Exactly solvable pieces for the mixed-spin (5/2, 1/2) Heisenberg model on the two-sublattice body-centred cubic lattice

Spins 5/2 (A sites) and 1/2 (B sites) sit on the infinite body-centred cubic lattice. Its 3D cell has two sites (A, B), and B(−1,0,0) is B shifted by (−1,0,0) cells. Each cell's eight bonds are equivalent, with J = 1: A–B, A–B(−1,0,0), A–B(0,−1,0), A–B(0,0,−1), A–B(−1,−1,0), A–B(−1,0,−1), A–B(0,−1,−1), A–B(−1,−1,−1).
H = Σ J Sᵢ·Sⱼ counts each bond once, with ħ = 1. Bound the ground-state energy per site, e.

Decimal bounds are rounded outwards (lower ones down, upper ones up). Gaps and percentages come from the printed numbers.

Let c be the mean of ⟨S·S⟩ over the bonds. There are 4 bonds per site, so e = 4c. An operator inequality on a small piece, averaged over its symmetry copies, constrains c in any state. Minimizing e under such constraints gives a lower bound. A piece's sites are numbered as listed, and a sum of spins shares its letter with its quantum number.

Single bonds allow −7/4 ≤ c ≤ 5/4 for spins 1/2 and 5/2, so e ≥ −7, with the optimum c = −7/4.

Stars.
(a) On the eight-arm star {B, A, A(1,0,0), A(0,1,0), A(0,0,1), A(1,1,0), A(1,0,1), A(0,1,1), A(1,1,1)}, K = S₂+…+S₉ and T = S₁+K give S₁·K = (1/2)T(T+1) − (1/2)K(K+1) − 3/8, with minimum −21/2 at (K, T) = (20, 39/2) (next −10 at (19, 37/2), then −19/2 at (18, 35/2)). Its eight bonds give 8c ≥ −21/2, which the last optimum's −14 violates.
By (a), e = (1/2)(8c) ≥ −21/4, now at c = −21/16.

Complete multipartite pieces.
(b) On the complete bipartite graph of 2 + 4 sites {B, B(1,0,0), A(1,0,0), A(1,1,0), A(1,0,1), A(1,1,1)}, K = S₁+S₂, L = S₃+S₄+S₅+S₆ and T = K+L give K·L = (1/2)T(T+1) − (1/2)L(L+1) − (1/2)K(K+1), with minimum −11 at (K, L, T) = (1, 10, 9) (next −10 at (1, 9, 8)). Its eight bonds give 8c ≥ −11, which the last optimum's −21/2 satisfies.
They gain nothing, as c = −21/16 still satisfies the one inequality kept for these pieces.

Trial states give upper bounds.
Put B down and A up in every cell. Then 8 of 8 bonds are antiparallel, so c = −5/4 and e ≤ −5.
On each antiparallel bond, with i up and j down, now apply exp(−2iθ SˣᵢSʸⱼ), and write s = sin θ, u = cos θ. These gates commute, and a partner of spin S shortens a site's mean spin by u^(2S). Summing 2S over a site's partners gives m = 8 (A) and 40 (B). With g = uᵐ⁻¹, a gated bond's ⟨S·S⟩ is multiplied by gᵢgⱼ + s(gᵢ + gⱼ):
  c = −(5/4)u⁴⁶ − (5/4)su⁷ − (5/4)su³⁹
At s = 0.04, c ≈ −1.30298 and e ≤ −5.2119.

Each row keeps the pieces above it, except in the last column. Gaps run from the exact fractions above to the −5.2119 of the gated state, relative to its magnitude.
pieces added | inequalities kept for these pieces (the strongest for each left side) | e ≥ | gap | e ≥ from these and single bonds
single bonds | 2 | −7.0000 | 34% | −7.0000
stars | 1 | −5.2500 | 0.73% | −5.2500
complete multipartite pieces | 1 | −5.2500 | 0.73% | −5.5000
The last column also rests on:
  for complete multipartite pieces, e = (1/2)(8c) ≥ −11/2

So −5.2500 ≤ e ≤ −5.2119.